Lowest level of a polyomino of 18 squares with free and hard walls

· A B · · · · · ·
· C D · · · · · ·
· E F G H I J K L
M N O P Q · · · ·
· R · · · · · · ·

In the union of these 18 unit squares, a particle has the energy ∫|∇ψ|² + ∮αψ², so that ∂ψ/∂n + αψ = 0 on the boundary. Here α = ∞ (hard, ψ = 0) along the bottom of R and the right of Q; and α = 0 (free, or Neumann) on every other wall. Bound the lowest eigenvalue λ, in the continuum. Which shared edges matter most to the lower bound?

Bounds are rounded outwards (lower ones down, upper ones up). Gaps and losses come from the printed bounds.

Along a straight run of squares, the energy per unit probability is at least the lowest level of an interval with the same length and end coefficients.

direction | runs | length | α at the ends | level ≥
along x | AB, CD | 2 | 0, 0 | 0
along x | EFGHIJKL | 8 | 0, 0 | 0
along x | MNOPQ | 5 | 0, ∞ | 0.0986
along x | R | 1 | 0, 0 | 0
along y | ACENR | 5 | 0, ∞ | 0.0986
along y | BDFO | 4 | 0, 0 | 0
along y | GP, HQ | 2 | 0, 0 | 0
along y | I, J, K, L, M | 1 | 0, 0 | 0

No square's two runs are cheaper than B's, so slicing gives only λ ≥ 0.

From above, try a piecewise bilinear ψ with these corner values:

 · 18 18 18  ·  ·  ·  ·  ·  ·
 · 17 17 17  ·  ·  ·  ·  ·  ·
 · 15 14 12  6  5  7 11 13 14
10 11 11  9  6  0  7 10 13 14
10  8  8  9  5  0  ·  ·  ·  ·
 ·  0  0  ·  ·  ·  ·  ·  ·  ·

Summed over A to R, ∫|∇ψ|² = (6 + 6 + 40 + 106 + 76 + 78 + 144 + 136 + 184 + 76 + 40 + 6 + 24 + 54 + 24 + 76 + 184 + 384)/6 = 274 and ∫ψ² = (11028 + 11028 + 8950 + 8152 + 5890 + 4800 + 2520 + 712 + 898 + 2794 + 4990 + 6564 + 3432 + 3276 + 3090 + 1930 + 364 + 768)/36 = 13531/6. So λ ≤ 1644/13531 ≤ 0.1215.

Hersch's method gives each shared edge its own number p, and adds p∫ψ² over that edge to the energy on one side and −p∫ψ² on the other, which changes nothing in total. Each square then separates into intervals with these Robin coefficients at their ends (α at walls), and λ is at least the lowest square's level. The table gives each interval's two coefficients and its ground state, with rounded constants and coordinates measured within the square, and adds up the exact levels, each rounded down.

square | x ends: ground state | y ends: ground state | level ≥
A | (0, 0): 1 | (0.08, 0): cos(0.279(1−y)) | 0.0779
B | (0, 0): 1 | (0.08, 0): cos(0.279(1−y)) | 0.0779
C | (0, 0.02): cos(0.141x) | (0.15, −0.08): cos(0.238y − 0.56) | 0.0198 + 0.0566 = 0.0764
D | (−0.02, 0): cosh(0.142(1−x)) | (0.19, −0.08): cos(0.302y − 0.56) | −0.0202 + 0.0914 = 0.0712
E | (0, 0.01): cos(0.0998x) | (0.25, −0.15): cos(0.246y − 0.79) | 0.0099 + 0.0604 = 0.0703
F | (−0.01, 0.14): cos(0.351x + 0.028) | (0.17, −0.19): cosh(0.229y + 0.95) | 0.1232 − 0.0527 = 0.0705
G | (−0.14, 0.07): cosh(0.286(1−x) + 0.25) | (0.17, 0): cos(0.401(1−y)) | −0.0817 + 0.1607 = 0.0790
H | (−0.07, −0.54): cosh(0.843x − 0.083) | (1.08, 0): cos(0.885(1−y)) | −0.7103 + 0.7824 = 0.0721
I | (0.54, −0.3): sin(0.269x + 0.46) | (0, 0): 1 | 0.0721
J | (0.3, −0.17): cos(0.275x − 0.83) | (0, 0): 1 | 0.0757
K | (0.17, −0.08): cos(0.272x − 0.56) | (0, 0): 1 | 0.0741
L | (0.08, 0): cos(0.279(1−x)) | (0, 0): 1 | 0.0779
M | (0, 0.08): cos(0.279x) | (0, 0): 1 | 0.0779
N | (−0.08, −0.21): cosh(0.549x − 0.15) | (0.97, −0.25): sin(0.619y + 0.57) | −0.3019 + 0.3831 = 0.0812
O | (0.21, 0.06): cos(0.509x − 0.39) | (0, −0.17): cosh(0.424y) | 0.2588 − 0.1801 = 0.0787
P | (−0.06, 0.36): cos(0.503x + 0.12) | (0, −0.17): cosh(0.424y) | 0.2526 − 0.1801 = 0.0725
Q | (−0.36, ∞): sin(1.30(1−x)) | (0, −1.08): cosh(1.27y) | 1.6920 − 1.6038 = 0.0882
R | (0, 0): 1 | (∞, −0.97): sin(0.299y) | 0.0894

Hence λ ≥ 0.0703, set by E. Subdividing tightens this. Each row below uses the optimal p on its grid for the lower bound, and Rayleigh–Ritz with piecewise biquadratic functions for the upper one. Graded parts grow as 1:3:5:… from both ends.

parts per side | numbers p | functions | lower | upper | gap/upper | time
1 | 22 | 95 | 0.0756 | 0.1073 | 30% | 10 ms
2 equal | 116 | 335 | 0.0838 | 0.1038 | 19% | 20 ms
4 graded | 520 | 1247 | 0.0914 | 0.1003 | 8.9% | 60 ms
8 graded | 2192 | 4799 | 0.0951 | 0.0989 | 3.8% | 0.2 s
16 graded | 8992 | 18815 | 0.0967 | 0.0983 | 1.6% | 1.2 s

The undivided squares give 0.0756 with optimal p. Here one edge at a time is held at p = 0, a plain Neumann cut, and the others are re-optimized. At H–I, I–J, J–K, K–L or M–N that leaves only λ ≥ 0. The other cuts cost less:

edge | size of its best p | λ ≥ | loss
N–R | 0.97 | 0.0472 | 0.0284
H–Q | 1.08 | 0.0477 | 0.0279
P–Q | 0.37 | 0.0703 | 0.0053
D–F | 0.19 | 0.0705 | 0.0051
E–N | 0.25 | 0.0706 | 0.0050
C–E | 0.15 | 0.0729 | 0.0027
N–O | 0.22 | 0.0736 | 0.0020
F–G | 0.14 | 0.0738 | 0.0018
F–O | 0.18 | 0.0742 | 0.0014
G–P | 0.17 | 0.0746 | 0.0010
B–D | 0.08 | 0.0746 | 0.0010
A–C | 0.08 | 0.0747 | 0.0009
G–H | 0.06 | 0.0753 | 0.0003
O–P | 0.06 | 0.0754 | 0.0002

No other edge costs more than the last row. The largest p, 1.08 at H–Q, isn't the most needed: its two squares hold 2.3% of the best trial state, and those of H–I hold 5.9%.